The 4dσ level of He⁺ beside an antiproton at R = 8 bohr

An electron in ℝ³ has H = −½Δ − 2/r_A + 1/r_B in atomic units, with A and B fixed 8 apart. In ξ = (r_A+r_B)/8 and η = (r_B−r_A)/8, 4dσ has axial angular momentum m = 0, one node in ξ and 2 nodes in η. We enclose the 4dσ eigenvalue E.

Bounds are rounded outwards (lower ones down, upper ones up). Gaps and percentages come from the printed numbers, unless stated otherwise.

At R = 0 the level is the 4d state of charge 1, at −1/32. At large R, 4dσ becomes A's n = 4 parabolic state with n₁ = 1, n₂ = 2, at −1/8.

With E = −(1/32)p², 2r_Ar_B(H−E) splits into
X = −∂(ξ²−1)∂ + p²(ξ²−1) − 8ξ on ξ > 1 and Y = −∂(1−η²)∂ + p²(1−η²) − 24η on |η| < 1.
Let α be X's second eigenvalue, and β Y's third. Both grow with p, and they cancel at the p of 4dσ. So any p and λ with α ≥ λ ≥ −β prove E ≥ −(1/32)p², and the reverse inequalities prove the reverse.

For a lower bound take p = 1.035 and λ = −7.45, and put ν = 8/2p = 800/207 and x = 2.07(ξ−1). Expand in Laguerre functions, f = e^(−x/2) Σ cₖLₖ(x). X is the diagonal 4.14(k+1/2) − ν(ν−1) − 8, plus D†D with D = x d/dx + x/2 − 593/207. D†D is a sum of squares that link neighbouring k. Dropping the squares that reach k ≥ 4 can only lower X + 7.45. It leaves a diagonal tail ≥ 7.00 and this form, exact in the proof and rounded here:
−9.551c₀² − 5.411c₁² − 1.271c₂² + 2.869c₃² + (2.865c₀ + c₁)² + (1.865c₁ + 2c₂)² + (0.8647c₂ + 3c₃)².
Gaussian elimination, here and below on the exact form, gives the pivots −1.34 (c₀), 5.17 (c₁), 0.785 (c₂), 3.30 (c₃). Each negative one counts an eigenvalue under λ, and with one negative pivot, α ≥ −7.45.

On series Σ (2l+1)uₗPₗ(η) of Legendre polynomials, Y − 7.45 has the form Σ [(2l+1)(l²+l−31.45)uₗ² + 24(l+1)(uₗ−uₗ₊₁)² + 1.071225(l+1)(l+2)(uₗ−uₗ₊₂)²/(2l+3)]. Dropping the squares that reach l ≥ 10 leaves a tail ≥ 78.55 and this symmetric 10×10 band matrix:
l | diagonal | to l+1 | to l+2 | pivot
0 | −6.736 | −24 | −0.7142 | −6.74
1 | −15.06 | −48 | −1.285 | 70.4
2 | −4.699 | −72 | −1.836 | −34.0
3 | 35.52 | −96 | −2.381 | 192
4 | 117.7 | −120 | −2.922 | 73.6
5 | 253.9 | −144 | −3.461 | 54.5
6 | 456.1 | −168 | −3.999 | 49.4
7 | 736.2 | −192 | −4.537 | 98.0
8 | 1101 | −216 | – | 666
9 | 1333 | – | – | 1256
With 2 negative pivots, β ≥ 7.45 and E ≥ −(1/32)(1.035)² ≥ −0.03348.

For an upper bound keep every square, but set the coefficients with k ≥ 4 or l ≥ 10 to zero, which can only raise α and β. At p = 1.03, λ = −7.46 and ν = 400/103, X + 7.46 gives
−9.678c₀² − 5.558c₁² − 1.438c₂² + 2.682c₃² + (2.883c₀ + c₁)² + (1.883c₁ + 2c₂)² + (0.8835c₂ + 3c₃)² + (−0.1165c₃)²,
with pivots −1.36 (c₀), 5.09 (c₁), 0.553 (c₂), −1.00 (c₃), so α < −7.46. Y − 7.46 gives Σ [(2l+1)(l²+l−31.46)uₗ² + 24(l+1)(uₗ−uₗ₊₁)² + 1.0609(l+1)(l+2)(uₗ−uₗ₊₂)²/(2l+3)]:
l | diagonal | to l+1 | to l+2 | pivot
0 | −6.753 | −24 | −0.7073 | −6.75
1 | −15.11 | −48 | −1.273 | 70.2
2 | −4.774 | −72 | −1.819 | −34.2
3 | 35.41 | −96 | −2.358 | 191
4 | 117.6 | −120 | −2.893 | 73.1
5 | 253.7 | −144 | −3.428 | 53.0
6 | 455.9 | −168 | −3.961 | 38.3
7 | 736.0 | −192 | −4.493 | −87.0
8 | 1106 | −216 | – | 1614
9 | 1578 | – | – | 1552
With 3 negative pivots, β < 7.46 and E < −0.03315.

Keeping N Laguerre and L Legendre terms, and tuning p, gives these bounds on E. The spreads are the distances between the two bounds on α, and on β, at the true p.
N | L | α spread | β spread | lower | upper | gap/(−E) | time
0 | 0 | – | – | −0.584 | none | – | 5 ms
3 | 4 | 0.2 | 19 | −0.139 | −0.013 | 379% | 10 ms
3 | 6 | 0.2 | 2 | −0.0417 | −0.0303 | 34% | 8 ms
3 | 8 | 0.2 | 0.03 | −0.03353 | −0.03261 | 2.8% | 8 ms
4 | 10 | 0.0002 | 5×10⁻⁵ | −0.03324057 | −0.03323968 | 0.0027% | 7 ms
5 | 12 | 7×10⁻⁶ | 1×10⁻⁸ | −0.033240195 | −0.033240168 | 8.1×10⁻⁵% | 8 ms
6 | 12 | 5×10⁻⁷ | 1×10⁻⁸ | −0.0332401865 | −0.0332401843 | 6.6×10⁻⁶% | 8 ms
The first row, with no squares, solves 6p + 4/p − 16/p² = 26. With long cuts but one whole group of squares omitted, the bound is −0.313 without 24(1−η) (842% too low), −0.0479 without D†D (44% too low) and −0.0367 without p²(1−η²) (10% too low).

Uncertified, the eigenfunctions of X and Y for 4dσ have ⟨ξ⟩ = 2.372, ⟨ξ²⟩ = 8.427, ⟨η⟩ = 0.265 and ⟨η²⟩ = 0.282. So ⟨1/r_A⟩ = (1/4)(2.372 + 0.265)/(8.427 − 0.282) = 0.0809, ⟨1/r_B⟩ = (1/4)(2.372 − 0.265)/(8.427 − 0.282) = 0.0647. Their unrounded values give ⟨−½Δ⟩ = 0.0639 and, by the virial theorem, dE/dR = −0.0038.

Changing the number of ξ nodes from 1, cuts that reach a gap of 0.01% before rounding give:
level | ξ, η nodes | p | N | L | E
3dσ | 0, 2 | 1.4 | 3 | 10 | [−0.058790, −0.058788]
4dσ | 1, 2 | 1.0 | 4 | 10 | [−0.033241, −0.033239]
5dσ | 2, 2 | 0.82 | 6 | 10 | [−0.021148, −0.021147]
6dσ | 3, 2 | 0.68 | 11 | 9 | [−0.014590, −0.014588]
7dσ | 4, 2 | 0.58 | 18 | 9 | [−0.010658, −0.010657]
Written as −1/(2(n−δ)²), their midpoints have the quantum defects δ ≈ 0.084, 0.122, 0.138, 0.146 and 0.151.